Three-index conditions on a few orbitals: H₃GeBH₂ with Ge–H4 and Ge–H5 at 3.1 Å, (6e, 7o)

The model geometry is Cs, with these bond lengths in Å: B–Ge 2.06; B–H1, B–H2 1.20; Ge–H3 1.55; Ge–H4, Ge–H5 1.54. Angles: H3–Ge–B 108°, H4–Ge–B 114°, H1–B–Ge 121°. Dihedrals: H3–Ge–B–H1 −89°, H4–Ge–B–H1 29°, H5–Ge–B–H1 153°. From there Ge–H4 and Ge–H5 are set to 3.1 Å, the pieces moving rigidly. H is the Coulomb Hamiltonian of 6 electrons in the 7 natural orbitals of a ¹A′ CASSCF/def2-SVP solution, with 18 inner orbitals (13 a′, 5 a″) kept full. This finite model is defined by its integrals in double precision, and its lower bounds say nothing about the continuum.

Orbitals (Cs labels; main atomic weights):
1 (a′): σ(B–Ge); B 2p 30%, Ge 4p 29%, Ge 4s 20%
2 (a′): σ(Ge–H4, Ge–H5); Ge 4p 50%, Ge 4s 21%
3 (a″): σ(Ge–H4, Ge–H5); H4/H5 1s 83%, Ge 4p 15%
4 (a′): σ*(Ge–H4, Ge–H5); H4/H5 1s 80%, Ge 4p 11%
5 (a″): on Ge; Ge 4p 80%, H4/H5 1s 16%
6 (a′): σ*(B–Ge); B 2p 38%, Ge 4p 32%, non-valence 15%
7 (a′): σ*(B–Ge); B 2p 39%, Ge 4s 12%, Ge 4p 11%, non-valence 25%

The determinant Φ with occupations |2220000⟩ lies at −2102.2735 hartree. E is H's lowest singlet eigenvalue, in millihartree (mEh) from there, and −E will be called the correlation energy. On which orbitals must T1 and T2′ be imposed to mend the DQG lower bound?

Energy bounds are rounded outwards (lower ones down, upper ones up). The gaps and percentages that follow come from the printed numbers.

⟨H⟩ is linear in the one- and two-electron density matrices (the moments), so its minimum under conditions that every state obeys is a lower bound, here certified in interval arithmetic. The minimizing moments are called the optimum. With annihilators a, occupations n = a†a and their total N, ⟨B†B⟩ ≥ 0 for any linear combination B of monomials aa (D), a†a† (Q) or a†a (G). For aaa (T1) or a†aa (T2), the three-electron terms cancel in ⟨B†B + BB†⟩ ≥ 0. T2′ is ⟨B†B + CC†⟩ ≥ 0, where C is of type a†aa and B adds single annihilators to it. The moments are spin-invariant, and obey the sum rules ⟨X(N − 6)⟩ = ⟨XS_z⟩ = 0 for X = 1 or a†a.

Full CI (260 ¹A′ functions) gives a state Ψ with the leading weights |2220000⟩ 0.547, |2202000⟩ 0.267, |2111100⟩ 0.130, |2002200⟩ 0.012, |2020200⟩ 0.010, |2022000⟩ 0.0036 and occupations 1.971, 1.792, 1.285, 0.720, 0.194, 0.022, 0.017. With such a weight, Φ may lie well above the Hartree–Fock determinant, which would make relative gaps look smaller. Ψ proves E ≤ −197.423 and is numerically exact, so a lower bound's gap to that is its own slack. DQG gives E ≥ −206.42 in 0.3 s, a gap of 8.997 mEh, or 4.6% of the correlation energy.

Restricted to k orbitals, T1 and T2′ are matrices with one row for each operator, or k(2k² − k + 1) spin-adapted rows. The DQG optimum, with (uncertified) occupations 1.961, 1.771, 1.319, 0.689, 0.208, 0.030, 0.023, violates them by over 10⁻⁵ on 13 of the 21 pairs, 35 of the 35 triples and 35 of the 35 quadruples of orbitals. An eigenvalue is the least value of a condition's mean square over B with coefficients of norm 1. Each line below adds the conditions on one of the most violated sets to DQG, or on all sets of a size at once, as separate matrices.
orbitals | rows | lowest eigenvalue | E ≥ | DQG gap closed
{1,3} | 14 | −0.0023 | −206.41 | 0.1%
{1,2} | 14 | −0.0022 | −206.36 | 0.7%
{2,3,4} | 48 | −0.0096 | −206.17 | 2.8%
{1,2,4} | 48 | −0.0090 | −205.92 | 5.6%
{2,4,5} | 48 | −0.0079 | −206.30 | 1.3%
{2,3,4,5} | 116 | −0.016 | −205.38 | 12%
{1,2,3,4} | 116 | −0.013 | −205.35 | 12%
{1,2,4,6} | 116 | −0.013 | −204.81 | 18%
{1,2,4,5} | 116 | −0.012 | −205.45 | 11%
all pairs | 294 | – | −206.29 | 1.4%
all triples | 1680 | – | −204.83 | 18%
all quadruples | 4060 | – | −202.85 | 40%

Now grow the best of those quadruples, 1 [σ(B–Ge)], 2 [σ(Ge–H4, Ge–H5)], 4 [σ*(Ge–H4, Ge–H5)] and 6 [σ*(B–Ge)], by adding each time the orbital that exposes the lowest eigenvalue. The DQG optimum violates T1 on the set. Take B₁ = a₆↑a₄↓a₄↑, B₂ = a₆↑a₄↑a₂↓, B₃ = a₆↑a₂↓a₂↑ and B₄ = a₆↑a₂↑a₁↓ (braces are anticommutators).
rounded mean of | Ψ | DQG
{B₁†, B₁} = n₄↑n₄↓n₆↑ + (1−n₄↑)(1−n₄↓)(1−n₆↑) = 1 − n₄↑ − n₄↓ − n₆↑ + n₄↑n₄↓ + n₄↑n₆↑ + n₄↓n₆↑ | 0.5681 | 0.5903
{B₂†, B₂} = n₂↓n₄↑n₆↑ + (1−n₂↓)(1−n₄↑)(1−n₆↑) | 0.0659 | 0.0649
{B₃†, B₃} = n₂↑n₂↓n₆↑ + (1−n₂↑)(1−n₂↓)(1−n₆↑) | 0.0332 | 0.0381
{B₄†, B₄} = n₁↓n₂↑n₆↑ + (1−n₁↓)(1−n₂↑)(1−n₆↑) | 0.0036 | 0.0047
{B₁†, B₂} = −[n₄↑n₆↑ − (1−n₄↑)(1−n₆↑)]a†₄↓a₂↓ = (1 − n₄↑ − n₆↑)a†₄↓a₂↓ | −0.0141 | −0.0280
{B₁†, B₃} = [n₆↑ + (1−n₆↑)]a†₄↑a†₄↓a₂↓a₂↑ = a†₄↑a†₄↓a₂↓a₂↑ | −0.0502 | −0.0916
{B₁†, B₄} = [n₆↑ + (1−n₆↑)]a†₄↑a†₄↓a₂↑a₁↓ = a†₄↑a†₄↓a₂↑a₁↓ | 0.0035 | 0.0136
{B₂†, B₃} = −[n₂↓n₆↑ − (1−n₂↓)(1−n₆↑)]a†₄↑a₂↑ = (1 − n₂↓ − n₆↑)a†₄↑a₂↑ | 0.0166 | 0.0188
{B₂†, B₄} = [n₆↑ + (1−n₆↑)]a†₂↓a†₄↑a₂↑a₁↓ = a†₂↓a†₄↑a₂↑a₁↓ | −0.0015 | −0.0056
{B₃†, B₄} = −[n₂↑n₆↑ − (1−n₂↑)(1−n₆↑)]a†₂↓a₁↓ = (1 − n₂↑ − n₆↑)a†₂↓a₁↓ | 0.0042 | 0.0076
For B = B₁ − 2B₂ + 5B₃ − 10B₄, the last column gives ⟨B†B + BB†⟩ = 0.5903 + 4×0.0649 + 25×0.0381 + 100×0.0047 + 4×0.0280 − 10×0.0916 − 20×0.0136 − 20×0.0188 − 40×0.0056 − 100×0.0076 = −0.1636, against 0.6941 in Ψ.
The DQG optimum violates T2′ on the set. For B = a†₁↓a₂↑a₁↑, {B†, B} = n₁↑(1−n₁↓)n₂↑ + (1−n₁↑)n₁↓(1−n₂↑) = n₁↓ − n₁↑n₁↓ + n₁↑n₂↑ − n₁↓n₂↑ has the mean 0.0021 in Ψ, but −0.0013 in that optimum. With 116 rows on {1,2,4,6} (0.4 s), E ≥ −204.81: 18% of the DQG gap is closed.

Adding orbital 3, 5 or 7 would expose an eigenvalue of −0.015, −0.014 or −0.0060, so 3 [σ(Ge–H4, Ge–H5)] is next. The previous optimum violates T1 on the enlarged set. Take B₁ = a₄↑a₂↓a₂↑ and B₂ = a₄↑a₃↓a₃↑.
rounded mean of | Ψ | optimum
{B₁†, B₁} = n₂↑n₂↓n₄↑ + (1−n₂↑)(1−n₂↓)(1−n₄↑) = 1 − n₂↑ − n₂↓ − n₄↑ + n₂↑n₂↓ + n₂↑n₄↑ + n₂↓n₄↑ | 0.283 | 0.266
{B₂†, B₂} = n₃↑n₃↓n₄↑ + (1−n₃↑)(1−n₃↓)(1−n₄↑) | 0.009 | 0.006
{B₁†, B₂} = [n₄↑ + (1−n₄↑)]a†₂↑a†₂↓a₃↓a₃↑ = a†₂↑a†₂↓a₃↓a₃↑ | 0.035 | 0.062
In the last column the cross term's size exceeds the Cauchy–Schwarz limit √(0.266×0.006) = 0.040. For B = B₁ − 3B₂, ⟨B†B + BB†⟩ = 0.266 + 9×0.006 − 6×0.062 = −0.052, against 0.154 in Ψ.
The previous optimum violates T2′ on the enlarged set. Take B₁ = a†₁↓a₄↑a₃↓ and B₂ = a†₁↓a₄↓a₃↑.
rounded mean of | Ψ | optimum
{B₁†, B₁} = (1−n₁↓)n₃↓n₄↑ + n₁↓(1−n₃↓)(1−n₄↑) = n₁↓ − n₁↓n₃↓ − n₁↓n₄↑ + n₃↓n₄↑ | 0.0270 | 0.0200
{B₂†, B₂} = (1−n₁↓)n₃↑n₄↓ + n₁↓(1−n₃↑)(1−n₄↓) | 0.0275 | 0.0197
{B₁†, B₂} = [(1−n₁↓) + n₁↓]a†₃↓a†₄↑a₄↓a₃↑ = a†₃↓a†₄↑a₄↓a₃↑ | 0.0209 | 0.0218
In the last column the cross term's size exceeds the Cauchy–Schwarz limit √(0.0200×0.0197) = 0.0198. For B = B₁ − B₂, ⟨B†B + BB†⟩ = 0.0200 + 0.0197 − 2×0.0218 = −0.0039, against 0.0127 in Ψ. With 230 rows on {1,2,3,4,6} (0.6 s), E ≥ −203.96: 27% of the DQG gap is closed.

Adding orbital 5 or 7 would expose an eigenvalue of −0.019 or −0.0072, so 5 [on Ge] is next. The previous optimum violates T1 on the enlarged set. Take B₁ = a₅↑a₃↑a₂↓ and B₂ = a₅↓a₃↑a₂↑.
rounded mean of | Ψ | optimum
{B₁†, B₁} = n₂↓n₃↑n₅↑ + (1−n₂↓)(1−n₃↑)(1−n₅↑) = 1 − n₂↓ − n₃↑ − n₅↑ + n₂↓n₃↑ + n₂↓n₅↑ + n₃↑n₅↑ | 0.0336 | 0.0269
{B₂†, B₂} = n₂↑n₃↑n₅↓ + (1−n₂↑)(1−n₃↑)(1−n₅↓) | 0.0194 | 0.0135
{B₁†, B₂} = [n₃↑ + (1−n₃↑)]a†₂↓a†₅↑a₅↓a₂↑ = a†₂↓a†₅↑a₅↓a₂↑ | 0.0207 | 0.0219
In the last column the cross term's size exceeds the Cauchy–Schwarz limit √(0.0269×0.0135) = 0.0191. For B = B₁ − B₂, ⟨B†B + BB†⟩ = 0.0269 + 0.0135 − 2×0.0219 = −0.0034, against 0.0116 in Ψ.
The previous optimum violates T2′ on the enlarged set. Take B₁ = a†₃↓a₄↑a₃↑ and B₂ = a†₅↓a₅↑a₄↑.
rounded mean of | Ψ | optimum
{B₁†, B₁} = n₃↑(1−n₃↓)n₄↑ + (1−n₃↑)n₃↓(1−n₄↑) = n₃↓ − n₃↑n₃↓ + n₃↑n₄↑ − n₃↓n₄↑ | 0.0892 | 0.0874
{B₂†, B₂} = n₄↑n₅↑(1−n₅↓) + (1−n₄↑)(1−n₅↑)n₅↓ | 0.0165 | 0.0119
{B₁†, B₂} = −[n₄↑ + (1−n₄↑)]a†₃↑a†₅↓a₅↑a₃↓ = −a†₃↑a†₅↓a₅↑a₃↓ | 0.0371 | 0.0366
In the last column the cross term's size exceeds the Cauchy–Schwarz limit √(0.0874×0.0119) = 0.0322. For B = B₁ − 2B₂, ⟨B†B + BB†⟩ = 0.0874 + 4×0.0119 − 4×0.0366 = −0.0114, against 0.0068 in Ψ. With 402 rows on {1,2,3,4,5,6} (1.2 s), E ≥ −201.38: 56% of the DQG gap is closed.

Orbital 7 [σ*(B–Ge)] comes last. With 644 rows on {1,2,3,4,5,6,7} (3.2 s), E ≥ −197.818: 96% of the DQG gap is closed, and 0.395 mEh (0.20% of the correlation energy) is left.

Leaving one orbital out loses part of the full gain, from DQG to T1 and T2′ on all orbitals:
orbital | occupation in Ψ | E ≥ | share of the full gain lost
1 [σ(B–Ge)] | 1.971 | −203.13 | 62%
2 [σ(Ge–H4, Ge–H5)] | 1.792 | −204.18 | 74%
3 [σ(Ge–H4, Ge–H5)] | 1.285 | −200.86 | 35%
4 [σ*(Ge–H4, Ge–H5)] | 0.720 | −202.76 | 57%
5 [on Ge] | 0.194 | −200.82 | 35%
6 [σ*(B–Ge)] | 0.022 | −202.21 | 51%
7 [σ*(B–Ge)] | 0.017 | −201.38 | 41%

So 6 of the 7 orbitals, with 62% of the rows, bring 59% of what all 7 gain.